Ising model on the Shastry–Sutherland lattice: how to share the energy among clusters

The infinite Shastry–Sutherland lattice has sites (1,−2), (−2,−1), (2,1), (−1,2), repeated with periods (6,0) and (0,6), with metric R² = x² + y². Each site has a spin σ = ±1, and H = Σ J σᵢσⱼ, counting each pair once, with couplings labelled by symmetry class.

class | R² | example | pairs per site
1 | 8 | (4,−1) to (2,1) | 1/2
2 | 10 | (2,1) to (−1,2) | 2
5 | 34 | (1,−2) to (−4,1) | 2

Bound the ground-state energy per site, E₀, for (J₁, J₂, J₅) = (5, −2, 1), (4, 2, −3) and (4, −1, 1).

With spatial averages C = ⟨σᵢσⱼ⟩, the energy per site is E = (1/2)J₁C₁ + 2J₂C₂ + 2J₅C₅. If a cluster's energy ε averages to E over its symmetry images, then E₀ ≥ min ε. Equal shares divide each coefficient by the number of such terms in the cluster. Optimized shares, from a linear program, move weight between terms that are congruent under the lattice's symmetries. Consistent marginals also allow differences of congruent products that are not in H, which average to zero too. Every bound is checked exactly on all states. The clusters need not be nested, and a site's letter also stands for its value.

sites | cluster | terms in C₁, C₂, C₅ | states up to symmetry
4 | a (4,−1), b (2,1), c (−1,2), d (1,4) | 2, 2, 2 | 12
6 | a (5,−4), b (7,−2), c (4,−1), d (2,1), e (−1,2), f (1,4) | 3, 4, 4 | 24
8 | a (−1,−4), b (1,−2), c (−2,−1), d (4,−1), e (−4,1), f (2,1), g (−1,2), k (1,4) | 4, 8, 8 | 70
10 | a (−1,−4), b (5,−4), c (1,−2), d (7,−2), e (4,−1), f (2,1), g (−1,2), k (5,2), l (1,4), m (7,4) | 5, 8, 8 | 312
12 | a (−4,−5), b (−1,−4), c (5,−4), d (1,−2), e (−2,−1), f (4,−1), g (−4,1), k (2,1), l (−1,2), m (−5,4), o (1,4), p (4,5) | 4, 12, 12 | 1044

The 4-site cluster can be checked by hand. The table below lists its states up to symmetry and a flip of all spins, with their sums of the terms in C₁, C₂, C₅, and their energies.
For (5, −2, 1), equal shares for (C₁, C₂, C₅) are (5/4, −2, 1), which gives ε₁ ≥ −6. Adding (3/2)cd − (3/2)ab, which averages to 0, gives ε₁′ ≥ −3.
For (4, 2, −3), equal shares are (1, 2, −3), which gives ε₂ ≥ −10. Adding (5/2)cd − (5/2)ab, which averages to 0, gives ε₂′ ≥ −5.
For (4, −1, 1), equal shares are (1, −1, 1), which gives ε₃ ≥ −4. Adding cd − ab, which averages to 0, gives ε₃′ ≥ −2.

abcd | sums of its terms | 4ε₁ | 2ε₁′ | ε₂ | ε₂′ | ε₃ | ε₃′
++++ | 2, 2, 2 | 2 | 1 | 0 | 0 | 2 | 2
+++− | 0, 0, 0 | 0 | −6 | 0 | −5 | 0 | −2
++−− | 2, −2, −2 | 18 | 9 | 4 | 4 | 2 | 2
+−++ | 0, −2, 2 | 24 | 18 | −10 | −5 | 4 | 6
+−+− | −2, 0, 0 | −10 | −5 | −2 | −2 | −2 | −2
+−−− | 0, 2, −2 | −24 | −6 | 10 | 15 | −4 | −2

For (5, −2, 1), take σ = −1 only where y ≡ 1, 2, 4, 5 mod 12 (8-site cell). Its moments (C₁, C₂, C₅) are (0, 1/2, −1/2), so E₀ ≤ −3. The table gives a lowest state of each cluster under equal shares, and its lower bounds. Gaps, in brackets, are relative to the ordering energy (a uniformly random configuration’s energy minus this one’s), 3. Consistent marginals gain nothing over optimized shares on these clusters. An entry “same” repeats the bound to its left.

sites | lowest state | equal | optimized
4 | +−−− | −6 (100%) | −3
6 | +++−−− | −31/6 (72%) | −3
8 | ++++−−−− | −3 | same
10 | ++−−−−+−−+ | −9/2 (50%) | −3
12 | +++−++−−+−−− | −9/2 (50%) | −3

So E₀ = −3. On 4 sites equal shares pick +−−−, which, averaged over the cluster's symmetries, gives ⟨ab⟩ = −1 but ⟨cd⟩ = 1, although these are congruent.

For (4, 2, −3), take σ = −1 only where y ≡ 1, 4, 8, 11 mod 12 (8-site cell). Its moments are (0, −1/2, 1/2), so E₀ ≤ −5. Gaps, in brackets, are relative to the ordering energy, 5. Consistent marginals gain nothing over optimized shares on these clusters.

sites | lowest state | equal | optimized
4 | +−++ | −10 (100%) | −5
6 | ++−+−− | −28/3 (87%) | −5
8 | ++−++−++ | −5 | same
10 | ++−−+++−−+ | −31/5 (24%) | −5
12 | ++++−−+++−−+ | −16/3 (6.7%) | −5

So E₀ = −5.

For (4, −1, 1), take σ = −1 only where y ≡ 2 mod 3 (4-site cell). Its moments are (−1, 0, 0), so E₀ ≤ −2. Gaps, in brackets, are relative to the ordering energy, 2. Consistent marginals gain nothing over optimized shares on these clusters.

sites | lowest state | equal | optimized
4 | +−−− | −4 (100%) | −2
6 | +++−−− | −10/3 (67%) | −2
8 | ++++−−+− | −2 | same
10 | ++−−−−+−−+ | −16/5 (60%) | −2
12 | +++−++−−+−−− | −10/3 (67%) | −2

So E₀ = −2.

The linear programs for the two largest clusters took 0.1 s on 10 sites and 0.3 s on 12 sites.